Frustrating spins 1/2 on a polyhedron of 12 triangles and 3 quadrilaterals

All 11 sites have spin s = 1/2. H = Σ J Sᵢ·Sⱼ over 24 bonds:
J = 1 on 1–2, 1–9, 1–10, 2–4, 3–4, 3–8, 4–5, 4–7, 5–6, 6–7, 6–10, 6–11, 7–8, 8–9, 8–11
J = x on 2–3, 2–5, 2–9, 2–10, 3–9, 5–10, 9–10, 9–11, 10–11
As x rises from 0, bound the first point x* at which the ground state's total spin changes.

Bounds are rounded outwards (lower ones down, upper ones up), and the intercepts and slopes of the states' lines are rounded up. Percentages come from the printed bounds.

Write H = A + xB. For x ≤ 0, Lieb–Mattis applies to the sublattices {1,4,6,8} and {2,3,5,7,9,10,11}, of spins 4×1/2 = 2 and 7×1/2 = 7/2, so S = 3/2. Let E be the lowest energy with S = 3/2, and F that of the other 5 sectors. Certified diagonalization (<0.1 s) gives, at x = 0:
S | multiplets | energy ≥ | slope ⟨B⟩ ≤
1/2 | 132 | −4.780 | −0.008
3/2 | 165 | −5.520 | 1.962
5/2 | 110 | −4.033 | 1.988
7/2 | 44 | −1.910 | 2.182
9/2 | 10 | 0.651 | 2.233
The one sector left out has energy ≥ 3.749.

Split B into solvable pieces, with S(…) summing spins:
  0.5 S(2,3,9)² ≥ 0.5×(1/2)×(3/2) = 0.375; likewise S(2,5,10)² and S(9,10,11)²
Subtract the squares' s(s+1) terms, 4.5×0.75 = 3.375. So B ≥ 3×0.375 − 3.375 = −2.25. By Weyl, F ≥ −4.78 − 2.25x while E's state at x = 0 gives E ≤ −5.519 + 1.962x, so x* ≥ 0.739/4.212 ≥ 0.175.

E and F are concave, so they lie above their chords and below their states' lines ⟨A⟩ + x⟨B⟩. The spin holds while one of E's lines is under F's chords, and has changed once one of F's lines is under E's chords. A coarse scan first finds the spin changed at x = 0.5, so start there.
x = 0.5: E ≥ −4.596 with line −5.436 + 1.684x, and F ≥ −4.926 (S = 1/2) with line −4.472 − 0.905x.
  −5.436 + 1.684x minus F's chord is −0.656 at 0 and 0.332 at 0.5, so x* ≥ 0.5×0.656/0.988 ≥ 0.331.
  −4.472 − 0.905x minus E's chord is 1.048 at 0 and −0.3285 at 0.5, so x* ≤ 0.5×1.048/1.3765 ≤ 0.381.
x = 0.35: E ≥ −4.858 with line −5.488 + 1.805x, and F ≥ −4.821 (S = 1/2) with line −4.731 − 0.253x.
  [0, 0.35] is safe: at worst, at 0.35, −4.856 < −4.821.
  −5.488 + 1.805x minus F's chord is −0.03525 at 0.35 and 0.3405 at 0.5, so x* ≥ 0.35 + 0.15×0.03525/0.37575 ≥ 0.3640.
  −4.731 − 0.253x minus E's chord is 0.03845 at 0.35 and −0.2615 at 0.5, so x* ≤ 0.35 + 0.15×0.03845/0.29995 ≤ 0.3693.
x = 0.372: E ≥ −4.8178 with line −5.4836 + 1.79x, and F ≥ −4.8259 (S = 1/2) with line −4.7224 − 0.2779x.
  −5.4836 + 1.79x minus F's chord is −0.0361 at 0.35 and 0.00818 at 0.372, so x* ≥ 0.35 + 0.022×0.0361/0.04428 ≥ 0.3679.
  −4.7224 − 0.2779x minus E's chord is 0.038335 at 0.35 and −0.0079788 at 0.372, so x* ≤ 0.35 + 0.022×0.038335/0.0463138 ≤ 0.3683.

So 0.3679 ≤ x* ≤ 0.3683. The width is 0.11% of the lower end, and Weyl's bound reached 48% of that end. To first order in x, S = 1/2 would cross at (−4.78 + 5.52)/(1.962 + 0.008) ≈ 0.376. Classical spins start to cant near 0.333. Further diagonalization finds a ground state with S = 1/2 at x = 0.369, 0.5, 1, 1.5, 2, 3, 5 and 10.